Choosing moments to bound the energy of the cation of hydroquinone in the Hubbard model

The neutral parent is C₆H₆O₂, with the SMILES Oc1ccc(O)cc1. Its eight heavy atoms, numbered in that order, have one π orbital each, and the eight bonds are 1–2–3–4–5–6, 7–8, 2–8 and 5–7. The Hamiltonian is H = −t Σ hᵢⱼ + Σ εᵢnᵢ + U Σ nᵢ↑nᵢ↓, where hᵢⱼ = Σσ (c†ᵢσ cⱼσ + h.c.) hops along a bond. Here t = 1 and U = 4, so energies are in units of t. The site energy εᵢ is −4 on oxygens 1 and 6, and 0 elsewhere.

E₀ is the lowest energy of this finite lattice model with nine π electrons. Which of 10 families of constraints raise a lower bound on it most cheaply?

Bounds are rounded outwards (lower ones down, upper ones up). Unless stated otherwise, gaps and percentages come from the printed numbers.

The Hückel levels are −4.273, −4.258, −1.860, −1, −0.799, 1, 1.133 and 2.057, so nine free electrons leave an open shell, with one in the orbital at −0.799, at a total of −23.58. With the interaction, the best determinant found gives E₀ ≤ −12.4265, and a Lanczos vector of spin 1/2 over 3920 determinants gives E₀ ≤ −13.3954. Their difference, 0.9689, serves as the correlation energy.

A ground state chosen with total Sᶻ = ½ makes the matrix ⟨A†B⟩ positive semidefinite for A, B in any list of operators, and has ⟨A†(Σnᵢ − 9)⟩ = ⟨A†(Sᶻ − ½)⟩ = 0, so the least ⟨H⟩ under these conditions is a lower bound. The first list has 1, cᵢσ, nᵢ, nᵢ↑nᵢ↓, cᵢ↑cᵢ↓, the spins Sᵢ and their adjoints. Averaging over the four permutations of the atoms that preserve H leaves 137 unknown moments, and the bound is −17.5076. No state has the optimal moments found. They make atom 2 empty, single and double with probabilities p₀ = 0.000, p₁ = 1.000 and p₂ = 0.000, for which Cauchy–Schwarz limits √(⟨h₁₂⟩² + ⟨h₂₃⟩² + ⟨h₂₈⟩²) to √(8p₁)(√p₀ + √p₂) = 0.00, yet they have √(1.179² + 1.036² + 1.036²) = 1.88.

At atom 2 the equations of motion are
  [c₂↑, H] = −c₁↑ − c₃↑ − c₈↑ + 4n₂↓c₂↑,
  [n₂↓c₂↑, H] = 4n₂↓c₂↑ − (n₂↓c₁↑ − S⁻₂c₁↓ + c†₁↓c₂↑c₂↓) − (n₂↓c₃↑ − S⁻₂c₃↓ + c†₃↓c₂↑c₂↓) − (n₂↓c₈↑ − S⁻₂c₈↓ + c†₈↓c₂↑c₂↓).
They suggest some of these 10 candidates, each taken together with adjoints, spin-rotated images and i ↔ j:
- Hubbard operators: nᵢ↓cᵢ↑ on the 8 atoms
- hops: Σσ c†ᵢσ cⱼσ on the 8 bonds
- spin-flip hops: c†ᵢ↑cⱼ↓ on the 8 bonds
- spin-dressed electrons: Sᶻᵢcⱼ↑ + S⁻ᵢcⱼ↓ on the 8 bonds
- charge-dressed electrons: nᵢcⱼ↑ on the 8 bonds
- pair-dressed holes: c†ⱼ↓cᵢ↑cᵢ↓ on the 8 bonds
- spin-3/2 operators: S⁺ᵢcⱼ↓ on the 8 bonds
- spin-dressed Hubbard operators: Sᶻᵢ(nⱼ↓ − ½)cⱼ↑ + S⁻ᵢ(nⱼ↑ − ½)cⱼ↓ on the 8 bonds
- distant spin dressings: Sᶻᵢcₖ↑ + S⁻ᵢcₖ↓ on the 10 pairs i, k two bonds apart
- two-site density matrices: ρ ⪰ 0 on the 8 bonds

Each round tries every candidate left. The table gives the share of the remaining gap that it closes, and in brackets the moments that it adds. Of those that close at least 2% and a third of the round's largest share, the best per added moment is kept. A row ends when its family is kept. We stop after six rounds. Figures for sets whose bounds aren't printed use unrounded values.

candidate | round 1 | round 2 | round 3 | round 4 | round 5 | round 6
Hubbard operators | 82% (56) | 73% (40)
hops | 43% (69) | 30% (59) | 0.1% (59) | <0.1% (54) | 0% (54) | 1% (44)
spin-flip hops | 6% (126) | 20% (116) | 0.3% (116) | 3% (106) | 0.4% (106) | 0.3% (91)
spin-dressed electrons | 0.2% (139) | 37% (123) | 56% (175)
charge-dressed electrons | 54% (132) | 25% (116) | 21% (168) | 15% (253) | 9% (339) | 10% (437)
pair-dressed holes | 47% (121) | 25% (111) | 11% (163) | 15% (253) | 15% (334) | 12% (430)
spin-3/2 operators | 0.2% (202) | 11% (188) | 8% (240) | 22% (281) | 15% (350) | 13% (430)
spin-dressed Hubbard operators | 0.3% (152) | 15% (136) | 23% (175) | 34% (243)
distant spin dressings | <0.1% (179) | 15% (179) | 14% (217) | 30% (357) | 34% (457)
two-site density matrices | 43% (16)

round | added | moments | largest block | seconds for the kept set | E₀ ≥ | gap/correlation energy
1 | two-site density matrices | 153 | 9 | 0.2 | −15.7198 | 240%
2 | Hubbard operators | 193 | 9 | 0.2 | −14.0293 | 65%
3 | spin-dressed electrons | 368 | 11 | 0.5 | −13.6772 | 29%
4 | spin-dressed Hubbard operators | 611 | 16 | 1.7 | −13.5805 | 19%
5 | distant spin dressings | 1068 | 21 | 4.6 | −13.5180 | 13%
6 | spin-3/2 operators | 1498 | 26 | 13 | −13.5022 | 11%

The spin-dressed electrons work together with the two-site density matrices: they raise the bound by 0.007 in round 1, but by 0.854 in round 2. Once the Hubbard operators are in, the gain from hops falls from 0.707 to under 0.001. Leaving one family out of the final set multiplies its gap by 1.09 (two-site density matrices), 9.7 (Hubbard operators), 2.8 (spin-dressed electrons), 1.52 (spin-dressed Hubbard operators), 1.48 (distant spin dressings) and 1.15 (spin-3/2 operators).

Here are some uncertified moments of the optima found, beside the symmetry-averaged trial state's. Some spin correlations are left out.

moment | round 1 | round 2 | round 6 | trial state
⟨n₁⟩ | 1.599 | 1.802 | 1.801 | 1.795
⟨n₂⟩ | 0.901 | 0.868 | 0.841 | 0.831
⟨n₃⟩ | 1.000 | 0.915 | 0.929 | 0.937
⟨n₁↑n₁↓⟩ | 0.605 | 0.803 | 0.803 | 0.797
⟨n₂↑n₂↓⟩ | 0.034 | 0.080 | 0.081 | 0.081
⟨n₃↑n₃↓⟩ | 0.065 | 0.065 | 0.087 | 0.095
⟨h₁₂⟩ | 0.880 | 0.854 | 0.831 | 0.854
⟨h₂₃⟩ | 1.185 | 0.957 | 0.889 | 0.845
⟨h₃₄⟩ | 1.291 | 1.093 | 1.174 | 1.247
⟨S₁·S₂⟩ | – | – | −0.091 | −0.096
⟨S₂·S₃⟩ | – | – | −0.174 | −0.143
⟨S₃·S₄⟩ | – | – | −0.361 | −0.394

The mean occupations per one-electron orbital, each rounded on its own, are:

level | round 1 | round 2 | round 6 | trial state
−4.273 | 1.958 | 1.936 | 1.956 | 1.957
−4.258 | 1.601 | 1.957 | 1.922 | 1.922
−1.860 | 1.999 | 1.875 | 1.862 | 1.843
−1.000 | 1.885 | 1.522 | 1.673 | 1.762
−0.799 | 1.484 | 1.295 | 1.126 | 1.049
1.000 | 0.018 | 0.191 | 0.215 | 0.211
1.133 | 0.043 | 0.146 | 0.124 | 0.116
2.057 | 0.013 | 0.077 | 0.122 | 0.140

With the multipliers checked in interval arithmetic, the families kept give −13.5022 ≤ E₀ ≤ −13.3954.